Counting the levels of the tanh-regularized Coulomb potential

In the continuum in three dimensions, H = −½∇² + V(r) in atomic units, with V(r) = −tanh(0.1r)/r. For E = −0.005, −0.009 and −0.02, limit the number N(ℓ) of levels below E with angular momentum ℓ, and the total Σ(2ℓ + 1)N(ℓ).

Limits and their constants are rounded outwards to the digits shown (lower ones down, upper ones up), before being turned into whole counts. The tables' limits and the percentages come from the printed numbers.

In t = ln r, N(ℓ) counts the levels of −d²/dt² − q below −λ², where λ = ℓ + ½ and q = r²(E − V)/0.5. At E = −0.005, q = 2r tanh(0.1r) − 0.01r², which peaks at r ≈ 100 and vanishes at 200. As q ≤ 100 ≤ 10.5², only ℓ ≤ 9 can count (Hardy). Each nodal interval needs its own share of ∫q₊^p dt, where q₊ = max(q, 0) (Bargmann for p = 1, otherwise Glaser–Martin–Grosse–Thirring):
∫q₊ dt ≈ 186.14, times 1/2, gives N ≤ 93.07/λ
∫q₊² dt ≈ 13074, times 3/16, gives N ≤ 2452/λ³
∫q₊⁴ dt ≈ 9.1146×10⁷, times 945/8192, gives N ≤ 10520000/λ⁷
∫√q₊ dt ≈ 26.433, times 2/π, gives N ≤ 16.83, as V is monotonic (Calogero–Cohn)
Solvable wells in t, with y ∝ r^b, give both limits. Morse's c + A(2y − y²) has ⌈(√A − √(λ² − c))/|b| − ½⌉ levels. A negative count means none. Interval arithmetic proves:
(a) Aimed at ℓ = 0, y = r/100 allows q ≥ −5.57 + 100(2y − y²), so N ≥ ⌈9.500 − √(λ² + 5.57)⌉.
(b) Aimed at ℓ = 0, y = r/100 allows q ≤ 100(2y − y²), so N ≤ ⌈9.500 − λ⌉.
The table has the three integral limits that depend on λ, which are to be rounded down, and the lettered ones, which are to be rounded up. Then come the range that all the limits prove, Calogero and Cohn's included, and the true N from a validated node count.
ℓ | p=1 | p=2 | p=4 | (a) | (b) | proved | N
0 | 186.2 | 19700 | 1350000000 | 7.08 | 9.00 | 8–9 | 8
1 | 62.1 | 727 | 616000 | 6.70 | 8.00 | 7–8 | 8
2 | 37.3 | 157 | 17300 | 6.06 | 7.00 | 7 | 7
3 | 26.6 | 57.2 | 1640 | 5.27 | 6.00 | 6 | 6
4 | 20.7 | 26.91 | 282 | 4.41 | 5.00 | 5 | 5
5 | 16.93 | 14.8 | 69.1 | 3.51 | 4.00 | 4 | 4
6 | 14.4 | 8.93 | 21.5 | 2.58 | 3.00 | 3 | 3
7 | 12.5 | 5.82 | 7.89 | 1.63 | 2.00 | 2 | 2
8 | 10.95 | 3.993 | 3.29 | 0.67 | 1.00 | 1 | 1
9 | 9.80 | 2.86 | 1.51 | −0.29 | 0.00 | 0 | 0
The total, 284, is bracketed by 8 + 21 + 35 + 42 + 45 + 44 + 39 + 30 + 17 = 281 and 9 + 24 + 35 + 42 + 45 + 44 + 39 + 30 + 17 = 285. For ℓ ≤ 9, Bargmann alone allows 1798, and all the integrals 803. Numerically, as λ rises from ½, N drops at λ ≈ 1.62467, 3.06711, 4.31246, 5.43390, 6.48252, 7.49681, 8.49964 and 9.49998. These have Σλ ≈ 46.41709 and Σλ³ ≈ 2438.958, which are 50% and 99% of their Lieb–Thirring limits, 93.07 and 2452.

At E = −0.009, q = 2r tanh(0.1r) − 0.018r², which peaks at r ≈ 56 and vanishes at 111. As q ≤ 55.56 ≤ 7.5², only ℓ ≤ 6 can count. The integrals are about 97.248, 3870.42, 8498400 and 18.387, so N ≤ 48.63/λ, 725.8/λ³, 980400/λ⁷ and 11.71.
(a) Aimed at ℓ = 0, y = r/56 allows q ≥ −6.99 + 62(2y − y²), so N ≥ ⌈7.374 − √(λ² + 6.99)⌉.
(b) Aimed at ℓ = 4, y = r/56 allows q ≤ 0.66 + 55(2y − y²), so N ≤ ⌈6.917 − √(λ² − 0.66)⌉ for λ² > 0.66.
(c) Aimed at ℓ = 0, y = r/60 allows q ≤ 0.01 + 58(2y − y²), so N ≤ ⌈7.116 − √(λ² − 0.01)⌉.
ℓ | p=1 | p=2 | p=4 | (a) | (b) | (c) | proved | N
0 | 97.3 | 5810 | 126000000 | 4.68 | none | 6.63 | 5–7 | 6
1 | 32.5 | 216 | 57400 | 4.33 | 5.66 | 5.62 | 5–6 | 5
2 | 19.5 | 46.5 | 1610 | 3.73 | 4.56 | 4.62 | 4–5 | 4
3 | 13.9 | 16.93 | 153 | 2.98 | 3.52 | 3.62 | 3–4 | 4
4 | 10.9 | 7.97 | 26.3 | 2.15 | 2.50 | 2.62 | 3 | 3
5 | 8.85 | 4.37 | 6.44 | 1.27 | 1.48 | 1.62 | 2 | 2
6 | 7.49 | 2.65 | 1.99991 | 0.35 | 0.47 | 0.62 | 1 | 1
The total, 131, is bracketed by 5 + 15 + 20 + 21 + 27 + 22 + 13 = 123 and 7 + 18 + 25 + 28 + 27 + 22 + 13 = 140.

At E = −0.02, q = 2r tanh(0.1r) − 0.04r², which peaks at r ≈ 26 and vanishes at 50.0. As q ≤ 24.4 ≤ 5.5², only ℓ ≤ 4 can count. The integrals are about 36.138, 628.18, 267720 and 10.535, so N ≤ 18.07/λ, 117.8/λ³, 30890/λ⁷ and 6.71.
Pöschl and Teller's c + Ay/(1 + y)² has ⌈(√(A + b²/4) − 2√(λ² − c))/b − ½⌉ levels.
(a) Aimed at ℓ = 3, y = r/26 allows q ≥ −10.62 + 35(2y − y²), so N ≥ ⌈5.416 − √(λ² + 10.62)⌉.
(b) Aimed at ℓ = 0, y = (r/28)^(5/4) allows q ≥ −1.85 + 25(2y − y²), so N ≥ ⌈3.500 − 4√(λ² + 1.85)/5⌉.
(c) Aimed at ℓ = 3, y = (r/24)³ allows q ≤ 6.38 + 80y/(1 + y)², so N ≤ ⌈2.524 − 2√(λ² − 6.38)/3⌉ for λ² > 6.38.
(d) Aimed at ℓ = 0, y = r/26 allows q ≤ 25(2y − y²), so N ≤ ⌈4.500 − λ⌉.
ℓ | p=1 | p=2 | p=4 | (a) | (b) | (c) | (d) | proved | N
0 | 36.2 | 943 | 3960000 | 2.11 | 2.34 | none | 4.00 | 3–4 | 3
1 | 12.1 | 34.91 | 1810 | 1.82 | 1.88 | none | 3.00 | 2–3 | 3
2 | 7.23 | 7.54 | 50.7 | 1.30 | 1.22 | none | 2.00 | 2 | 2
3 | 5.17 | 2.75 | 4.81 | 0.63 | 0.49 | 0.91 | 1.00 | 1 | 1
4 | 4.02 | 1.30 | 0.83 | −0.15 | −0.27 | 0.05 | 0.00 | 0 | 0
The total, 29, is bracketed by 3 + 6 + 10 + 7 = 26 and 4 + 9 + 10 + 7 = 30.